# Turning a rounded numerical certificate into a proof: 6 electrons in 4 orbitals of the molecule O=C=CN=O with its O1–C2 bond stretched to 2.00 Å

The molecule C₂HNO₂ (SMILES O=C=CN=O, with its heavy atoms numbered from the left), with its O1–C2 bond stretched from 1.15 to 2.00 Å. It lies in the xy plane. We keep 6 electrons in 4 localized RHF/6-31G orbitals, and freeze the other 30. Filled in the mean field: 1 = s(O1), 2 = pz(O1), 3 = p(O1). Empty: 4 = σ*(O1–C2). Only the repulsion integrals that round to at least 20 millihartree in size are kept, and the mean field of the others is included in h.

H = Σ h_pq E_pq + ½ Σ (pq|rs) (E_pq E_rs − δ_qr E_ps), where E_pq = a†_p↑ a_q↑ + a†_p↓ a_q↓. It is defined by these rounded integrals, in units of 10 millihartree, with h_pq = h_qp and (pq|rs) = (qp|rs) = (rs|pq). Any others are zero.
h11 = −470, h22 = −402, h33 = −399, h44 = −385
(11|11) = 80, (11|22) = 76, (11|33) = 75, (11|44) = 73, (22|22) = 78, (22|33) = 70, (22|44) = 68, (33|33) = 77, (33|44) = 68, (44|44) = 74
(12|12) = 15, (13|13) = 15, (14|14) = 14, (23|23) = 4, (24|24) = 4, (34|34) = 4
(44|14) = 2

Proved bounds are rounded outwards, and the gaps between them come from the printed numbers. Means, estimates and other approximate numbers below are rounded one at a time, so a list of them can miss its exact total in the last digit, and one that shows as zero may just be small.

Let E be the lowest energy of 6 electrons with total spin 1. A numerical solver can find a sum of squares that nearly equals H − L, but its output is inexact, so it proves nothing as it stands. The aim is to repair it while giving up as little of L as possible. We keep very few digits here, so that the cost of each step shows.

## A trial state

H is small enough to diagonalize numerically, so we use the ground state and its energy to choose a short trial state, allowing up to nine configurations and 30 determinants in all. For an upper bound, mix these configurations, where |22↑↑⟩ means a†_1↑ a†_1↓ a†_2↑ a†_2↓ a†_3↑ a†_4↑ acting on the vacuum, and so on:
φ1 = |22↑↑⟩
φ2 = |↑2↑2⟩
The determinant |22↑↑⟩ has the energy −2·470 − 2·402 − 399 − 385 + 80 + 78 + 4·76 + 2·75 + 2·73 + 2·70 + 2·68 + 68 − 2·15 − 15 − 14 − 4 − 4 − 4 = −1497. By the Slater–Condon rules, the lower triangle of ⟨φi|H + 1497|φj⟩ is
φ1: 0
φ2: 2, 67
Take ψ = 50 φ1 − φ2. Then ⟨ψ|H + 1497|ψ⟩ = −133 and ⟨ψ|ψ⟩ = 2501, so E ≤ −1497 − 133/2501 ≤ −1497.05.

## The solver's answer

Let e_pqrs = E_pq E_rs − δ_qr E_ps, n_p = E_pp and T_pq = E_pq + E_qp, with numbers in place of subscripts, as in e1123, let N count the electrons, and let S² be the square of their total spin. P_pp = a_p↓ a_p↑ and P_pq = a_q↓ a_p↑ + a_p↓ a_q↑ remove singlet pairs. R_pq = (√2 a_q↑ a_p↑, a_q↓ a_p↑ + a_q↑ a_p↓, √2 a_q↓ a_p↓) removes a triplet pair. S_pq = ½ a_p† σ a_q, with σ the Pauli matrices, is a spin vector. Products of vectors are summed over their components. We give the solver a small penalty, refined over three runs, that favours using fewer operators. The solver says that H − L ≈ Σ G_XY X†Y + Z, with L = −1497.06, where
Z = (N − 6)(−234.4 + 42.3 n1 + 33.4 n2 + 32.8 n3 + 33.1 n4 − T14) − 0.9(S² − 2)
vanishes on the states in question. G should be positive semidefinite, which would make the first part a sum of squares. It has these blocks, shown by their lower triangles.

Block 1:
P11†: 56.5
P22†: 15, 9.6
P33†: 15, 4, 9.8
P44†: 13.7, 4, 4, 3.4
P14†: 0.8, 0.2, 0.2, 0.2, 0

Block 2:
P12†: 0.4
P24†: 0.3, 0.3

Block 3:
P13†: 0.1
P34†: 0.3, 0.9

Block 4:
P23†: 3.1

Block 5:
n1: 1.1
E14: −2.1, 13.2
n2: −0.3, 0.7, 0.1
n3: −0.3, 0.7, 0.1, 0.1
E41: −0.1, 0.2, 0, 0, 0
n4: −1.3, 2.7, 0.4, 0.4, 0.1, 1.6

Block 6:
E12: 13.5
E21: 0, 0
E24: −0.2, 0.1, 2.8
E42: −0.4, 0, 0, 0

Block 7:
E13: 14
E31: 0, 0
E34: −0.2, 0.1, 2.2
E43: −0.4, 0, 0, 0

Block 8:
S11: 43.2
S14: −1.9, 0.1
S22: −0.2, 0, 0
S41: −1.3, 0.1, 0, 0
S44: 0.1, 0, 0, 0, 0

## What is wrong with it

First, the identity isn't exact. To find the error ε = H − L − Z − Σ G X†Y, put everything in normal order, using
P_pr†P_qs = e_pqrs + e_psrq, halved for each P with two equal indices
E_qp†E_rs = e_pqrs + δ_qr E_ps
S_qp†S_rs = ¾ δ_qr E_ps − ¼ e_pqrs − ½ e_psrq
The adjoints of P and R give the same two-electron terms, along with one-electron terms and constants from their commutators. An operator and its adjoint have the same mean in a real state, so we count them together. For example, here are a few coefficients in H, less those in Z and in each block that has them:
e1414: 14 − 13.7 − 0.4 + 0.15 = 0.05
e1441: 14 − 0.9 − 13.2 + 0.125 = 0.025
e2222: 39 − 34.075 − 4.8 − 0.1 = 0.025
e2233: 70 − 66.65 − 3.1 − 0.2 = 0.05
e2244: 68 − 66.95 − 0.3 − 0.8 = −0.05
Altogether,
ε = −0.04 + 0.075 E11 − 0.35 E14 − 0.125 E22 − 0.125 E33 + 0.3 E44 + 0.075 e1111 − 0.05 e1122 − 0.05 e1133 − 0.15 e1144 + 0.05 e1414 + 0.025 e1441 + 0.025 e2222 + 0.05 e2233 − 0.05 e2244 + 0.025 e3333 − 0.05 e3344 − 0.075 e4444

Second, an optimal G has eigenvalues at zero, and rounding pushes some of them below it. The blocks' lowest eigenvalues, rounded down and checked exactly, are −0.013, 0.045, 0, 3.1, −0.037, −0.012, −0.012 and −0.063.

## The crudest repair

The mean of each E is at most 2 in size, and that of each e at most 4. Adding up the sizes of the coefficients gives ε ≥ −0.04 − 2·0.975 − 4·0.675 = −4.69. A block whose lowest eigenvalue is −η is at least −η Σ X†X, and each X†X is at most its largest eigenvalue:
block 1: Σ X†X ≤ 1 + 1 + 1 + 1 + 2 = 6
block 5: Σ X†X ≤ 4 + 2 + 4 + 4 + 2 + 4 = 20
block 6: Σ X†X ≤ 2 + 2 + 2 + 2 = 8
block 7: Σ X†X ≤ 2 + 2 + 2 + 2 = 8
block 8: Σ X†X ≤ 0.75 + 1.5 + 0.75 + 1.5 + 0.75 = 5.25
So E ≥ −1497.06 − 4.69 − 6·0.013 − 20·0.037 − 8·0.012 − 8·0.012 − 5.25·0.063 = −1503.09075.

## Using the number of pairs

That allows every term of ε to be as bad as the limits of 2 and 4 permit, all at once, although its mean in ψ is only about −0.43. A better way is to treat ε like a Hamiltonian. For a fixed number of particles it is a constant plus a sum over pairs, with its one-particle part shared among each particle's partners. So it is at least that constant, plus the number of singlet pairs times the lowest singlet eigenvalue of that two-particle matrix, and the same for triplets. Here the electrons form 5 singlet and 10 triplet pairs, and the 2 holes 0 and 1. With the eigenvalues rounded down,
by electrons, ε ≥ −0.04 − 5·0.091 − 10·0.1 = −1.495
by holes, ε ≥ −0.94 + 0.283 = −0.657

The same method applies to the sum of the terms −η Σ X†X, whose mean in ψ is about −0.53. By electrons, it is at least −0.078 − 5·0.107 − 10·0.029 = −0.903. By holes, it is at least −0.592 + 0.016 = −0.576. So E ≥ −1497.06 − 0.657 − 0.576 = −1498.293.

## Letting the pair blocks absorb the errors

An error only matters in the directions where G is nearly zero. Elsewhere G can absorb it for nothing. The blocks of P and R are themselves a two-particle matrix for electrons, and those of their adjoints are one for holes. So add ε, and the terms −η Σ X†X of all the other blocks, to one of these before taking its lowest eigenvalues.
With blocks 1, 2, 3 and 4, by holes, the sum is at least −1.532 + 0.302 = −1.23.
So E ≥ −1497.06 − 1.23 = −1498.29.

## Raising only the cheap diagonal entries

Adding η to every diagonal entry of a block costs η times the mean of Σ X†X. It may be cheaper to raise only the entries that its negative directions need, and among those to prefer an X†X with a small mean in ψ.
In block 5 the means are about 4.00, 0.00, 4.00, 1.00, 1.00 and 1.00. Adding 0.02 for n2, 0.03 for n3, 0.08 for E41 and 0.05 for n4 makes it positive.
In block 6 the means are about 0.00, 0.00, 0.00 and 1.00. Adding 0.01 for E21 and 0.02 for E42 makes it positive.
In block 7 the means are about 0.00, 1.00, 0.00 and 0.00. Adding 0.01 for E31 and 0.02 for E43 makes it positive.
In block 8 the means are about 0.00, 0.00, 0.00, 0.75 and 0.75. Adding 0.07 for S14, 0.01 for S22, 0.07 for S41 and 0.01 for S44 makes it positive.
With these in place of the terms in η, the sum by holes is at least −1.34 + 0.295 = −1.045. So E ≥ −1497.06 − 1.045 = −1498.105.

## Writing out the squares instead

Another way to make a block positive is to write it as explicit squares. Complete the square on its largest diagonal entry, round the coefficients, and repeat until only rounding errors are left. Squares are positive however they are rounded, and what is left of the block joins ε.
block 5: 13.2|E14 − 0.16 n1 + 0.05 n2 + 0.05 n3 + 0.02 E41 + 0.2 n4|² + 1.07|n4 − 0.82 n1 + 0.25 n2 + 0.25 n3 + 0.04 E41|²
block 6: 13.5|E12 − 0.01 E24 − 0.03 E42|² + 2.8|E24 + 0.04 E21|²
block 7: 14|E13 − 0.01 E34 − 0.03 E43|² + 2.2|E34 + 0.05 E31|²
block 8: 43.2|S11 − 0.04 S14 − 0.03 S41|²
With no terms in η, the sum by holes is then at least −0.353952 − 0.052 = −0.405952. So E ≥ −1497.06 − 0.405952 = −1497.465952.

## What each repair costs

| repair | loss from L, in millihartree |
| --- | --- |
| adding up the sizes | 60.3 |
| counting pairs | 12.3 |
| absorbing the errors | 12.3 |
| raising only the cheap entries | 10.4 |
| writing out the squares | 4.06 |

## Result

So, rounding outwards, −1497.47 ≤ E ≤ −1497.05 is proved for this Hamiltonian. The window is 0.42 wide (about 4.2 millihartree). Diagonalizing in floating point gives E ≈ −1497.06, which isn't part of the proof.